Levels of the one-dimensional well sech(x) + 4 sech²(x), from integrals of the potential

On the whole line, H = −d²/dx² − g v(x), with v = sech(x) + 4 sech²(x). Write its levels as −κ², with κ₁ > κ₂ > …. Bound κ₁ for g = 0.04, 0.12, 0.3, 0.6, 1 and 3, using only integrals of v and its derivatives. Relative errors are in brackets.

Bounds are rounded outwards (lower ones down, upper ones up). Percentages come from the printed numbers.

The Faddeev–Zakharov trace identities say that Σκ = I₁ + m₀, Σκ³ = I₃ − 3m₂, Σκ⁵ = I₅ + 5m₄ and Σκ⁷ = I₇ − 7m₆. The I are the Korteweg–de Vries integrals below, and mₙ = −∫₀^∞ kⁿ ln|t(k)| dk/π, where t is the transmission amplitude. Since |t| ≤ 1, the mₙ are moments of a positive measure, and dropping them gives bounds that alternate in direction.

Here v′ = −(1 + 8 sech(x)) sech(x) tanh(x) and v″ = (−1 + 2 tanh²(x) − 8 sech(x) + 24 sech(x) tanh²(x)) sech(x). Over the whole line, and enclosed in interval arithmetic,
∫v = 8 + π ≈ 11.14159
∫v² = 70/3 + 4π ≈ 35.89970
∫v³ = 1264/15 + 37π/2 ≈ 142.3861
∫v⁴ = 35468/105 + 86π ≈ 607.96744
∫v′² = 266/15 + 2π ≈ 24.01652
∫vv′² = 1552/35 + 65π/8 ≈ 69.86830
∫v″² = 5218/105 + 4π ≈ 62.26161

I₁ = (1/4)∫gv ≈ 2.785398g
I₃ = (3/16)∫g²v² ≈ 6.731194g²
I₅ = (5/32)∫(g³v³ − g²v′²/2) ≈ 22.24783g³ − 1.876291g²
I₇ = (35/256)∫(g⁴v⁴ − 2g³vv′² + g²v″²/5) ≈ 83.12055g⁴ − 19.10461g³ + 1.702466g²

For g ≤ 0.3 there is exactly one level: I₁ > 0 requires one, a wall at x = 0 removes at most one, and a validated node count finds none on either side of it. So κ₁ lies above I₁ and I₅^(1/5) (if I₅ > 0), and below I₃^(1/3) and I₇^(1/7). Cauchy–Schwarz does better: m₂² ≤ m₀m₄ raises the lower bound, and m₄² ≤ m₂m₆ lowers the upper one. Errors are measured from the middle of the node count's interval.
- g = 0.04: the four integrals are about 0.111416, 0.0107699, −0.00157820 and 0.00171404. So κ₁ is above 0.111 (39%), and below 0.221 (21%) and 0.403 (120%). Cauchy–Schwarz leaves 0.135 (26%) to 0.208 (14%), and node counting gives 0.1830 < κ₁ < 0.1831.
- g = 0.12: the four integrals are about 0.334248, 0.0969292, 0.0114257 and 0.00873862. So κ₁ is above 0.334 (24%) and 0.408 (7.5%), and below 0.460 (4.3%) and 0.509 (15%). Cauchy–Schwarz leaves 0.425 (3.6%) to 0.4479 (1.6%), and node counting gives 0.44097 < κ₁ < 0.44098.
- g = 0.3: the four integrals are about 0.835619, 0.605807, 0.431825 and 0.310674. So κ₁ is above 0.835 (1.3%) and 0.84539 (0.039%), and below 0.84615 (0.051%) and 0.84620 (0.057%). Cauchy–Schwarz leaves 0.84544 (0.033%) to 0.845786 (0.0080%), and node counting gives 0.8457185 < κ₁ < 0.8457187.

With any number of levels, κ₁³ ≤ I₃, κ₁⁷ ≤ I₇ and κ₁² ≥ I₅/I₃. If κ₁³ has to exceed I₃/2, then κ₁⁵ + (I₃ − κ₁³)^(5/3) ≥ I₅ is stronger.
- g = 0.6: the four integrals are about 1.67124, 2.42323, 4.13007 and 7.25872. So κ₁ is below 1.344 (1.3%) and 1.32734 (0.010%), and above 1.305 (1.7%) and 1.32687 (0.025%). As I₁ exceeds the best upper bound, there are at least two levels. Node counting gives 1.327203 < κ₁ < 1.327204, and numerically κ ≈ 1.327 and 0.4290, whose cubes make up 99.7% of I₃.
- g = 1: the four integrals are about 2.785398, 6.731194, 20.37154 and 65.71841. So κ₁ is below 1.889 (4.0%) and 1.8184 (0.11%), and above 1.739 (4.3%) and 1.816304 (0.0037%). As I₁ exceeds the best upper bound, there are at least two levels. Node counting gives 1.816371 < κ₁ < 1.816372, and numerically κ ≈ 1.81637, 0.903164 and 0.105875, whose cubes make up 99.99% of I₃.
- g = 3: the four integrals are about 8.35619, 60.5807, 583.805 and 6232.26. So κ₁ is below 3.93 (15%) and 3.485 (1.6%), and above 3.10 (9.6%). As I₁ exceeds twice the best upper bound, there are at least three levels. Node counting gives 3.4308 < κ₁ < 3.4309, and numerically κ ≈ 3.4308, 2.5000, 1.6024, 0.77104 and 0.085331, whose cubes make up all but at most 0.01% of I₃.